The low levels of Li₄He₂H¹⁶⁺ as a piece of the triangular lattice

Nuclei 1–7, of charges 3, 3, 2, 1, 2, 3, 3, are fixed in the xy plane at (0,0), (0,2), (1,1), (3,1), (5,1), (6,0) and (6,2), with x in units of 0.25 and y in units of 0.25√3. An electron in ℝ³, at distances r₁, …, r₇ from them, has H = −½Δ − 3/r₁ − 3/r₂ − 2/r₃ − 1/r₄ − 2/r₅ − 3/r₆ − 3/r₇ in atomic units. Which levels lie below −12.5, and in what order?

Bounds are rounded outwards (lower ones down, upper ones up). Gaps come from the printed bounds.

The point group D₂h makes the sites within {1,2,6,7} and {3,5} equivalent. Its 8 symmetry sectors are named here by a function that belongs to each, about the centroid, (s) being the invariant one. The second level of (s) is called 2(s). One s orbital on each of the 7 sites spans 3×(s), 2×(x), (y) and (xy), and the 21 p orbitals span 3×(s), 4×(x), 4×(y), 3×(z), 3×(xy), 2×(xz), (yz) and (xyz).

The table gives the distances Rᵢⱼ and, from their unrounded values, the potential of the other charges Zⱼ and ⟨H⟩ (rounded up) in each nucleus's own 1s orbital.
site | to 1 | to 2 | to 3 | to 4 | to 5 | to 6 | to 7 | Σ Zⱼ/Rᵢⱼ | 1s energy
1 | 0 | 0.866 | 0.5 | 0.866 | 1.32 | 1.5 | 1.73 | 13.9 | −17.7
3 | 0.5 | 0.5 | 0 | 0.5 | 1 | 1.32 | 1.32 | 20.5 | −18.5
4 | 0.866 | 0.866 | 0.5 | 0 | 0.5 | 0.866 | 0.866 | 21.9 | −13.3

By Birman–Schwinger, the levels below −(5)²/2 are as many as the eigenvalues above 5 of Σ ZᵢPᵢₙ/n, where Zᵢ is site i's charge and Pᵢₙ projects on its shell n of Sturmians (hydrogen orbitals with exponent 5) in the inner product of −½Δ + 12.5. Past shell N, replacing 1/n by 0 can only lower that count, and by 1/(N+1) only raise it. The larger count is finite once 17/(N+1) < 5, from N = 3 on. Interval arithmetic gives these numbers of levels in each sector, and of states in all:
N | (s) | (x) | (y) | (z) | (xy) | others | states | time
2 | ≥1 | ≥0 | ≥0 | ≥0 | ≥0 | ≥0 | ≥1 | 10 ms
3 | 1–5 | 1–4 | 0–3 | 0–1 | 0–3 | 0–3 | 2–19 | 30 ms
4 | 1–3 | 1–2 | 1–2 | 0–1 | 0–1 | 0–1 | 3–10 | 40 ms
6 | 2 | 1 | 1 | 1 | 1 | 0 | 6 | 80 ms
So exactly 6 states, not counting spin, lie below −12.5.

Moving the exponent from 5 until a count changes encloses each level E.
level | N=4 (90 ms) | N=8 (0.3 s) | N=14 (4.3 s) | functions | last gap/(−E)
1(s) | [−22.9, −19.0] | [−21.76, −21.51] | [−21.696, −21.657] | 1036 | 0.2%
2(s) | [−17.2, −10.7] | [−15.44, −15.01] | [−15.325, −15.260] | 1036 | 0.4%
1(x) | [−22.2, −15.9] | [−20.55, −20.15] | [−20.448, −20.386] | 1008 | 0.3%
1(y) | [−19.2, −13.1] | [−16.75, −16.13] | [−16.575, −16.482] | 952 | 0.6%
1(z) | [−14.2, −11.7] | [−13.691, −13.622] | [−13.6794, −13.6756] | 847 | 0.03%
1(xy) | [−19.0, −10.5] | [−16.07, −15.16] | [−15.84, −15.69] | 924 | 1%
Of 14 pairs of levels in different sectors, these columns order 2, 13 and 14. N = 14 proves 1(s) < 1(x) < 1(y) < 1(xy) < 2(s) < 1(z).

The first excitation, to 1(x), costs between 1.20 and 1.31.

With all lengths times 0.5, N = 14 gives 1(s) in [−36.452, −36.432], 1(x) in [−30.587, −30.548], 1(y) in [−23.376, −23.346], 1(xy) in [−18.514, −18.449], 2(s) in [−18.745, −18.721] and 1(z) in [−20.2959, −20.2936]. So on the way 1(xy) crosses 2(s), 1(xy) crosses 1(z) and 2(s) crosses 1(z).